Relaxation rate of a birth–death process with inflow

A count n = 0, 1, 2, … rises by one at rate b(n) = 4 (inflow) and falls by one at rate d(n) = 0.02n(n − 1)(n − 2) + 2 min(n, 5) (three-body loss + service). Bound the generator's gap Δ, with no cut-off on n.

Bounds are rounded outwards (lower ones down, upper ones up), and the constant B in Hardy's inequality is rounded up. Percentages come from the printed bounds.

For any observable f, the differences f(n+1) − f(n) decay under a tridiagonal matrix whose row n is −d(n), a(n) = b(n) + d(n+1), −b(n+1). Constants drop out, so its lowest level is Δ. A positive trial vector with successive ratios v(n) gives Chen's Barta-type bound Δ ≥ inf κ(n), κ = a(n) − d(n)/v(n−1) − b(n+1)v(n).
With v = 1, κ = 0.06n² − 0.06n for n ≥ 5, and runs 2, 2, 2.12, 2.36, 2.72, 1.2, 1.8, 2.52, …. Its least value is at n = 5, so Δ ≥ 6/5.
With v = 11/10, κ = (n³ + 30n² − 31n + 280)/550 for n ≥ 5, and runs 1.6, 98/55, 2.08, 2.52, 34/11, 20/11, …. Its least value is at n = 0, so Δ ≥ 8/5.

From π(n+1)/π(n) = b(n)/d(n+1), the equilibrium π runs 0.138, 0.276, 0.276, 0.181, 0.085, 0.030, 0.0098, 0.0028, …, with median 2. Hardy's inequality gives Δ ≥ 1/(4B), where B is the largest product of a tail's probability and the resistance Σ1/(πb) between it and the median. From the unrounded π, the largest on each side are 0.1381 × 2.715 for n ≤ 0 and 0.1290 × 2.290 for n ≥ 4. So Δ ≥ 1/(4 × 0.375) ≥ 0.666.

To force κ ≥ x, take p(n) = b(n+1)v(n) from the pivots p(n) = a(n) − x − b(n)d(n)/p(n−1):
n | b | d | a | p at x = 2.12, rounded down | at 2.13, up
0 | 4 | 0 | 6 | 3.88 | 3.87
1 | 4 | 2 | 8 | 3.818 | 3.803
2 | 4 | 4 | 10.12 | 3.809 | 3.783
3 | 4 | 6.12 | 12.48 | 3.933 | 3.879
4 | 4 | 8.48 | 15.2 | 4.455 | 4.326
5 | 4 | 11.2 | 16.4 | 4.223 | 3.915
6 | 4 | 12.4 | 18.2 | 4.334 | 3.401
7 | 4 | 14.2 | 20.72 | – | 1.89
8 | 4 | 16.72 | 24.08 | – | −13.43
As p(6) ≥ b(7), continue with v = 1. Then κ(7 + j) − 2.12 ≥ 0.06j² + 0.78j + 0.4 ≥ 0, so Δ ≥ 2.12. The pivot −13.43 shows that a finite block has a level at or below 2.13, so Δ ≤ 2.13.

The same two tests, with x optimized:
pivots kept | tail v | Δ ≥ | Δ ≤ | width over the best upper bound | seconds
2 | 11/10 | 1.72 | 4.01 | 108% | 0.03
3 | 10/9 | 1.86 | 3.04 | 56% | 0.03
5 | 7/6 | 2.103 | 2.32 | 10% | 0.04
7 | 1 | 2.1239 | 2.152 | 1.3% | 0.03
9 | 1 | 2.12579 | 2.1275 | 0.080% | 0.04
10 | 1 | 2.12600 | 2.12627 | 0.013% | 0.04
12 | 1 | 2.12604 | 2.12605 | <0.001% | 0.04

So 2.12604 ≤ Δ ≤ 2.12605, a width of under 0.001% of the upper bound. Hardy reaches 31% of that bound, and v = 11/10 reaches 75%. The test function n has ⟨b⟩/Var n ≈ 4.00/1.88, about 1.00 times that bound (uncertified).